Glauber dynamics of a lattice gas on the triangular lattice with a site on every edge

Every site of the triangular lattice with a site on every edge (each corner site has 6 neighbours; each edge site has 2 neighbours) has a particle (●) or none (○). A configuration's weight has a factor 1/4 per bond with both ends occupied and 1/3 per particle. At rate 1 each site is redrawn given the rest. Bound the generator's least nonzero decay rate Δ, for all large periodic systems whose sides are multiples of 6 cells.

All bounds and ranges are rounded outwards (lower limits down, upper ones up). The percentage width comes from the printed bounds.

Dobrushin's bound. A one-site difference between two coupled copies heals at rate 1. It spreads to a neighbour no faster than its influence, the total variation by which it changes that neighbour's law. So Δ ≥ 1 − Σ influence. Throughout, outside neighbours are treated as independent, even if shared or adjacent, which only adds cases. A site's law, as one neighbour (the partner) changes, with one row for each value of its odds:
other neighbours | odds ●:○ without the partner | P(●) if the partner is ●, ○ | influence (decimals rounded up)
corner site:
●●●●● | 1:3072 | 1/12289, 1/3073 | 0.00025
●●●●○ | 1:768 | 1/3073, 1/769 | 0.00098
●●●○○ | 1:192 | 1/769, 1/193 | 0.0039
●●○○○ | 1:48 | 1/193, 1/49 | 144/9457
●○○○○ | 1:12 | 1/49, 1/13 | 36/637
○○○○○ | 1:3 | 1/13, 1/4 | 9/52
edge site:
● | 1:12 | 1/49, 1/13 | 36/637
○ | 1:3 | 1/13, 1/4 | 9/52
Here weighting corner and edge sites 7:4 multiplies each term by the neighbour's weight over the site's, and 1 − max((24/7)·9/52, (7/2)·9/52) gives Δ ≥ 41/104.

Pairs. Minus the generator is a sum H of projectors hₓ = 1 − (conditional average over site x), which commute unless adjacent, so H² ≥ H + Σ{h,h′} over bonds. Also {h,h′} ≥ −c(th + h′/t) for any t > 0, with c the two sites' maximal correlation given the rest. The largest distinct values:
their odds without each other | joint weights | c²
1:3, 1:3 | [[1,12], [12,36]] | 108²/(13·48·13·48) = 81/2704
So the largest c equals the largest influence, and this gains nothing on Dobrushin.

The coefficient of h may depend on the other sites, which h leaves alone. An exact check shows {h,h′} + ah + a′h′ ≥ 0 with these a, listed by the site's odds without its partner, for partner ●, ○:
corner site: 1:3072 → −0.41, 0.06; 1:768 → 0.1, 0; 1:192 → 0.13, 0; 1:48 → 0.17, 0.01; 1:12 → 0.25, 0.03; 1:3 → 0.41, 0.09
edge site: 1:12 → 0.26, 0.13; 1:3 → 0.39, 0.26
Over its bonds, a site's a add up, for example, to −6·0.41 = −2.46 amid ●●●●●● (corner); 4·0.01 + 2·0.25 = 0.54 amid ●●○○○○ (corner); 5·0.03 + 0.41 = 0.56 amid ●○○○○○ (corner); 6·0.09 = 0.54 amid ○○○○○○ (corner); 2·0.26 = 0.52 amid ●● (edge); 0.13 + 0.39 = 0.52 amid ●○ (edge); 2·0.26 = 0.52 amid ○○ (edge). The largest possible sum is 0.56, so Δ ≥ 0.44.

Clusters. A semidefinite program shares the products in H² among the bonds and the connected sets of k sites, so that each set's Σb{h,h′} + Σah is ≥ 0 for every boundary. Then Δ ≥ 1 − Σa, summed over the sets that contain a site.
k | shapes | boundary cases | Δ ≥ (each a constant) | Δ ≥ (each a depends on the neighbours) | unknowns in the latter | seconds
2 | 1 | 12 | 0.400 | 0.492 | 16 | 0.02
3 | 2 | 48 | 0.449 | 0.519 | 54 | 0.1
4 | 2 | 88 | 0.490 | 0.542 | 84 | 1
5 | 4 | 259 | 0.528 | 0.561 | 158 | 18
Without the positive products of non-neighbours, k = 5 gives 0.508.

Upper bound. Δ ≤ ⟨H²⟩/⟨H⟩ for any test function. Take Σεₓuₓ, with u = 1, 0 on ●, ○ and ε alternating in sign, of size 3:1 on corner and edge sites. With dₓ = hₓuₓ, the ratio is 1 + 2Σ_bonds Re(ε*ε′)⟨dd′⟩/Σ_sites |ε|²⟨d²⟩. Each average lies between its extremes over all boundary conditions of a surrounding patch:
patch | ⟨d²⟩ corner | ⟨d²⟩ edge | ⟨dd′⟩ | Δ ≤
8 sites (0.02 s) | 0.071 to 0.134 | 0.144 to 0.178 | 0.0107 to 0.0226 | 0.779
10 sites (0.02 s) | 0.071 to 0.113 | 0.146 to 0.177 | 0.0108 to 0.0226 | 0.749
14 sites (0.04 s) | 0.0718 to 0.0843 | 0.153 to 0.168 | 0.0112 to 0.0195 | 0.681
20 sites (1 s) | 0.0719 to 0.0814 | 0.163 to 0.168 | 0.0114 to 0.0132 | 0.669
Per cell, the last is 1 + (−36·0.0114)/(9·0.0814 + 3·0.168). So 0.561 ≤ Δ ≤ 0.669, a width of 16% of the upper bound.